Is there a gap in a qutrit chain with the moves 01 ↔ 10, 02 ↔ 20 and 12 ↔ 21?

Each site of an infinite chain has the states |0⟩, |1⟩, |2⟩, and H = Σhᵢ, where hᵢ acts on 2 consecutive sites as P₁ + P₂ + P₃ + 2P₄, with orthogonal projectors on
P₁: 2|01⟩ − |10⟩
P₂: 2|02⟩ − |20⟩
P₃: |12⟩ − 2|21⟩
P₄: |11⟩
Bound Δ, the infimum of the positive spectrum over all finite defects and domain walls between zero-energy states.

All bounds are rounded outwards (lower ones down, upper ones up). The percentage after “at least” comes from the printed bounds, and is rounded down.

The moves conserve the counts N(1) and N(2). Up to period 3, the repeating patterns on which no term acts are 0 and 2.

Upper bounds. H maps a finite defect in such patterns only to other shapes and positions of it, and any positive level among these is at least Δ (z is the Bloch phase per step, tried at ±1). A search of hundreds of defects for low levels gave this example:
- …000 1 000… only hops, in steps of 1. On it 5H = 5 − 2z − 2z⁻¹. At z = 1 this is 1/5.

On 3 sites, h₁+h₂ splits the strings on which it acts into connected classes:
001 010 100 (and 3 more with this spectrum): [[4,−2,0], [−2,5,−2], [0,−2,1]]/5, eigenvalues 0, 3/5, 7/5
011 101 110 (and 1 more with this spectrum): [[14,−2,0], [−2,5,−2], [0,−2,11]]/5, characteristic polynomial 25x³ − 150x² + 271x − 134, eigenvalues 0.805, 2.30, 2.90
012 021 102 120 201 210: [[5,−2,−2,0,0,0], [−2,8,0,0,−2,0], [−2,0,5,−2,0,0], [0,0,−2,2,0,−2], [0,−2,0,0,5,−2], [0,0,0,−2,−2,5]]/5, eigenvalues 0, 3/5 (×2), 7/5 (×2), 2
111: 4

Lower bounds. Let εₘ be the least nonzero level of m consecutive terms with open ends. Terms more than 1 apart commute, so their products are ≥ 0, and ‖h‖ ≤ 2. Squaring the block and adding its translates, as Knabe did, then gives Δ ≥ (mεₘ − 2)/(m − 1), which no length below makes positive. Gosset and Mozgunov's weights j(m + 1 − j) on the terms give (28/27)(ε₆ − 3/14) at m = 6. A semidefinite program also finds a γ for which H² − γH splits into positive m-term pieces and positive distant products, so Δ ≥ γ.
m | largest matrix | εₘ ≥ | in the class of | Gosset–Mozgunov | unknowns in the program | γ | seconds
2 | 6 | 3/5 | 001 | none | 4 | 0.199999 | 0.03
3 | 12 | 0.4343 | 0001 | none | – | not run | <0.01
4 | 30 | 0.3527 | 00001 | none | – | not run | 0.02
5 | 90 | 0.3071 | 000001 | 0.0233 | – | not run | 0.04
6 | 210 | 0.2792 | 0000001 | 0.0673 | – | not run | 0.1

A short certificate, checked exactly, is M = {h₁,h₂} + ΣᵢΣ_P aᵢ(P) g(P) Pᵢ ≥ 0, where h = Σg(P) P:
projector | g | a₁, a₂ | g − Σa
P₁, P₂, P₃ | 1 | 2/5, 2/5 | 1/5
P₄ | 2 | 3/2, 3/10 | 1/5
The anticommutators have total weight 1 at distance 1, as in H², and farther terms commute and have products ≥ 0. So the translates of M add up to at most H² − (1/5)H, and Δ ≥ 1/5. On each class of connected states on which a term acts, M is
001 010 100 (and 3 more with this spectrum): [[8,−12,4], [−12,18,−6], [4,−6,2]]/25, eigenvalues 0 (×2), 28/25
011 101 110 (and 1 more with this spectrum): [[103,−32,4], [−32,18,−26], [4,−26,97]]/25, characteristic polynomial 125x³ − 1090x² + 2375x − 138, eigenvalues 0.0597, 3.81, 4.85
012 021 102 120 201 210: [[18,−20,−14,4,4,0], [−20,48,4,0,−20,4], [−14,4,18,−8,0,4], [4,0,−8,6,4,−8], [4,−20,0,4,18,−14], [0,4,4,−8,−14,18]]/25, eigenvalues 0 (×3), 28/25 (×2), 14/5
111: 58/5

The certificate meets the defect's level, so Δ = 1/5 exactly. The level ε₆ exceeds Δ by at least 39%.